Lower bounds from smaller clusters, for charges (−1, +4, −1, −1, −1) of masses (10, 1, 1, 1, 1) in a plane

Five point charges move in a continuous plane, with H = Σ pᵢ²/2mᵢ + Σᵢ<ⱼ qᵢqⱼ/rᵢⱼ and ħ = 1. Particles 1 to 5 have charges −1, +4, −1, −1, −1 and masses 10, 1, 1, 1, 1. E is the bottom of the spectrum, at zero total momentum. No exclusion principle is imposed, as if identical particles were bosons or all had different internal states. Labels such as 12 name groups of particles. Bound E by splitting H.

Bounds are rounded outwards (lower ones down, upper ones up). Gaps, and percentages of them, come from the printed numbers.

If H is split into pieces, E is at least the sum of their ground energies. An attraction −g/r with kinetic energy νk²/2, where the momentum k is conjugate to the separation, has the ground energy −2g²/ν. An isolated pair has ν = 1/mᵢ + 1/mⱼ:
attracting pairs | g | ν | energy alone
12 | 4 | 1.1 | −29.09
23, 24, 25 | 4 | 2 | −16

Drop the repulsions (13, 14, 15, 34, 35, 45) and divide each particle's kinetic energy equally among its attractions. Rounded down, the pairs get ν₁₂ = 0.35; ν₂₃ = ν₂₄ = ν₂₅ = 1.25, so E ≥ −2[16/0.35 + 3 × 16/1.25] ≥ −168.23. Better, particle 2 gives 0.92 to 12, 0.03 to 23, 0.03 to 24 and 0.02 to 25. Then ν₁₂ = ν₂₅ = 1.02; ν₂₃ = ν₂₄ = 1.03, and E ≥ −2[2 × 16/1.02 + 2 × 16/1.03] ≥ −124.89.

At zero total momentum p₁ can be eliminated, and any combination Σcₙpₙ with cⱼ − cᵢ = 1 (and c₁ = 0) is conjugate to the separation of i and j. A semidefinite program picks
k₁₂ = p₂ + 0.385p₃ + 0.385p₄ + 0.385p₅, ν₁₂ = 0.898
k₂₃ = −0.209p₂ + 0.791p₃ − 0.014p₄ − 0.014p₅, ν₂₃ = 1.541
k₂₄ = −0.209p₂ − 0.014p₃ + 0.791p₄ − 0.014p₅, ν₂₄ = 1.541
k₂₅ = −0.209p₂ − 0.014p₃ − 0.014p₄ + 0.791p₅, ν₂₅ = 1.541
To three decimals, Σνk² is 1.1p₂² + 1.098p₃² + 1.098p₄² + 1.098p₅² + 0.2p₂·p₃ + 0.2p₂·p₄ + 0.2p₂·p₅ + 0.199p₃·p₄ + 0.199p₃·p₅ + 0.199p₄·p₅, and twice the kinetic energy is 1.1p₂² + 1.1p₃² + 1.1p₄² + 1.1p₅² + 0.2p₂·p₃ + 0.2p₂·p₄ + 0.2p₂·p₅ + 0.2p₃·p₄ + 0.2p₃·p₅ + 0.2p₄·p₅. Unrounded, the latter minus the former is positive semidefinite. So E ≥ −2[16/0.898 + 3 × 16/1.541] ≥ −97.94.

A triple can also keep part of a repulsion. Each takes a positive part of the kinetic form, which fixes its three ν (rounded here, with their shares of the isolated values; the rest of each is spent in triples that lack that pair). Its energy is at least inf (hφ)/φ for its Hamiltonian h and any φ > 0 (Barta). Here log φ is a polynomial of 255 terms in compactified distances, and Bernstein expansions verify the infimum. With optimized shares:
123 (and likewise 124, 125): potential −(4/3)/r₁₂ − 1.76/r₂₃ + 1/r₁₃, with ν₁₂ = 0.3480 (32%), ν₂₃ = 0.8030 (40%), ν₁₃ = 0.2900 (26%). Its pair 12 alone would have −10.22, and the triple is above −13.543.
234 (and likewise 235, 245): potential −1.12/r₂₃ − 1.12/r₂₄ + 1/r₃₄, with ν₂₃ = 0.4856 (24%), ν₂₄ = 0.4856 (24%), ν₃₄ = 0.4198 (21%). Its pair 23 alone would have −5.166, and the triple is above −6.219.
So E ≥ −3 × 13.543 − 3 × 6.219 ≥ −59.29.

From above, 300 correlated Gaussians give E ≤ −55.46, in ball arithmetic. Relative to that energy:
pieces | E ≥ | gap | seconds
pairs, equal shares | −168.23 | 203% | –
pairs, tuned shares | −124.89 | 125% | –
pairs, mixed momenta | −97.94 | 77% | 0.02
triples | −59.29 | 6.9% | 96
Thus −59.29 ≤ E ≤ −55.46, from the row for triples. Triples close 91% of the gap that pairs leave.

The rest is uncertified. The triples' own trial energies add up to −58.71, so up to about 15% of their gap comes from bounding them, and the rest from the splitting. With the repulsions dropped, the best triples would give about −95.2. In the Gaussian state the repulsion is 17.2 (13, 14, 15) and 11.2 (34, 35, 45), or 67% of the pairs' gap of 42.48. Each triple's mean in that state exceeds its bound. The last column is the loss, relative to |E|, of the best splitting without that triple and its copies.
triple | mean | excess, over all copies | loss without it
123 (×3) | −12.844 | 2.097 | 38%
234 (×3) | −5.645 | 1.722 | 22%

The relaxations' optimal ⟨1/r⟩, beside the Gaussian state's:
pairs | coupling | pairs' optimum | triples' optimum | Gaussians
12 | −4 | 17.8 | 15 | 15.0
13, 14, 15 | +1 | dropped | 5.3 | 5.72
23, 24, 25 | −4 | 10.4 | 6.9 | 6.62
34, 35, 45 | +1 | dropped | 3.1 | 3.74